Free energy of a spin-1 Heisenberg cluster of seven sites

Quantum spins a, b, c, d, e, f, g of size 1 have H = ΣJ S·S′ = a·c + a·e + a·g + b·e + b·f + c·e + c·f + d·f + d·g + e·f. With ħ and Boltzmann's constant 1, bound F = −T ln Z at T = 3.

Bounds are rounded outwards (lower ones down, upper ones up), and the gaps between them come from the printed numbers.

There are 3⁷ = 2187 states. With X = S(S + 1) = 2, the means mₙ of Hⁿ over them are m₁ = 0, m₂ = ΣJ²XX′/3 = (10×2²)/3 = 40/3 and, with three triangles, ace, bef and cef, m₃ = (2/3)ΣΠ(JX) − ΣJ³XX′/6 = (2/3)(3×8) − 40/6 = 28/3. Exact integer traces give the next ones as 4336/9, 26300/27, 233488/9, 2475004/27.

Adding angular momenta, (a·c + a·e + c·e) ≥ −3, g·(a + d) ≥ −3, (b·e + b·f + e·f) ≥ −3 and f·(c + d) ≥ −3, so H ≥ −12. Parallel spins give the ceiling 10.

Z/2187 is the mean over the spectrum of φ(x) = exp(−(1/3)x), whose derivatives alternate in sign. A Gauss, Radau or Lobatto rule replaces the spectrum by a few weighted nodes with the same first K moments. It fixes none, one or both of those two ends as nodes, and the others are the roots of an orthogonal polynomial. By Hermite's remainder it overestimates Z if it has a node at −12, and otherwise underestimates it.
K = 2: Radau gives (5/59) φ(−12) + (54/59) φ(10/9) ≈ 4.627 + 0.632, so F ≥ −28.051.
   Radau gives (15/17) φ(−4/3) + (2/17) φ(10) ≈ 1.376 + 0.004, so F ≤ −24.037.
K = 3: Lobatto gives 0.038813 φ(−12) + 0.88475 φ(−27/80) + 0.076435 φ(10) ≈ 2.119 + 0.990 + 0.003, so F ≥ −26.477.
   Gauss, from the roots of 30x² − 21x − 400, gives 0.5477 φ(−3.318) + 0.4523 φ(4.018) ≈ 1.655 + 0.119, so F ≤ −24.790.
K = 4: Radau, from the roots of 3129x² − 8214x − 35027, gives 0.01302 φ(−12) + 0.6520 φ(−2.281) + 0.3350 φ(4.907) ≈ 0.711 + 1.395 + 0.065, so F ≥ −25.397.
   Radau, from the roots of 3585x² + 7530x − 34414, gives 0.3793 φ(−4.322) + 0.58715 φ(2.221) + 0.033516 φ(10) ≈ 1.602 + 0.280 + 0.001, so F ≤ −24.969.
K = 5: Lobatto, from the roots of 587199x² + 241126x − 5971663, gives 0.005934 φ(−12) + 0.48196 φ(−3.4009) + 0.4866 φ(2.990) + 0.02554 φ(10) ≈ 0.324 + 1.497 + 0.180 + 0.001, so F ≥ −25.154.
   Gauss, from the roots of x³ − 1.7225x² − 34.928x + 13.633, gives 0.23247 φ(−5.3219) + 0.6174 φ(0.3847) + 0.1501 φ(6.660) ≈ 1.3702 + 0.5431 + 0.0163, so F ≤ −25.042.
K = 6: Radau, from the roots of x³ − 4.014x² − 28.91x + 39.29, gives 0.0025534 φ(−12) + 0.3239 φ(−4.455) + 0.56520 φ(1.216) + 0.10839 φ(7.253) ≈ 0.139 + 1.430 + 0.377 + 0.010, so F ≥ −25.084.
   Radau, from the roots of x³ + 2.3947x² − 26.280x − 25.889, gives 0.1493 φ(−6.037) + 0.5587 φ(−0.9365) + 0.2758 φ(4.579) + 0.01617 φ(10) ≈ 1.117 + 0.763 + 0.060 + 0.001, so F ≤ −25.060.

Twenty traces took 4 s. Gaps are relative to −T ln 2187 − F, which is 2.00 at the last row's midpoint, and K = 11 is skipped.
K | F ≥ | F ≤ | gap
6 | −25.084 | −25.060 | 1.2%
7 | −25.0692 | −25.0648 | 0.22%
8 | −25.06659 | −25.06582 | 0.039%
9 | −25.06610 | −25.06597 | 0.0065%
10 | −25.066026 | −25.066007 | 0.00095%
12 | −25.06601227 | −25.06601197 | 1.5×10⁻⁵%
For the lower bound at K = 6, the bond-by-bond floor −20 gives −25.129, and the floor −9.14 from a certified diagonalization gives −25.075.

The susceptibility has χT = tr M²e^(−H/T)/Z, with M = ΣSᶻ. The same rules bound that trace, on the spectrum weighted by M², and it is divided by the opposite bound on Z. The mean of M² over all states is ΣX/3 = 14/3, that of M²H is (2/9)ΣJXX′ = 80/9, and higher powers of H give 248/3, 11320/27, 318296/81, 752120/27. With K = 12:
T | F ≥ | F ≤ | χT ≥ | χT ≤
12 | −92.828 | −92.827 | 3.994 | 3.995
6 | −47.202 | −47.201 | 3.447 | 3.448
3 | −25.067 | −25.066 | 2.643 | 2.644
3/2 | −15.007 | −15.006 | 1.741 | 1.743
3/4 | −11.13 | −11.02 | 0.88 | 1.27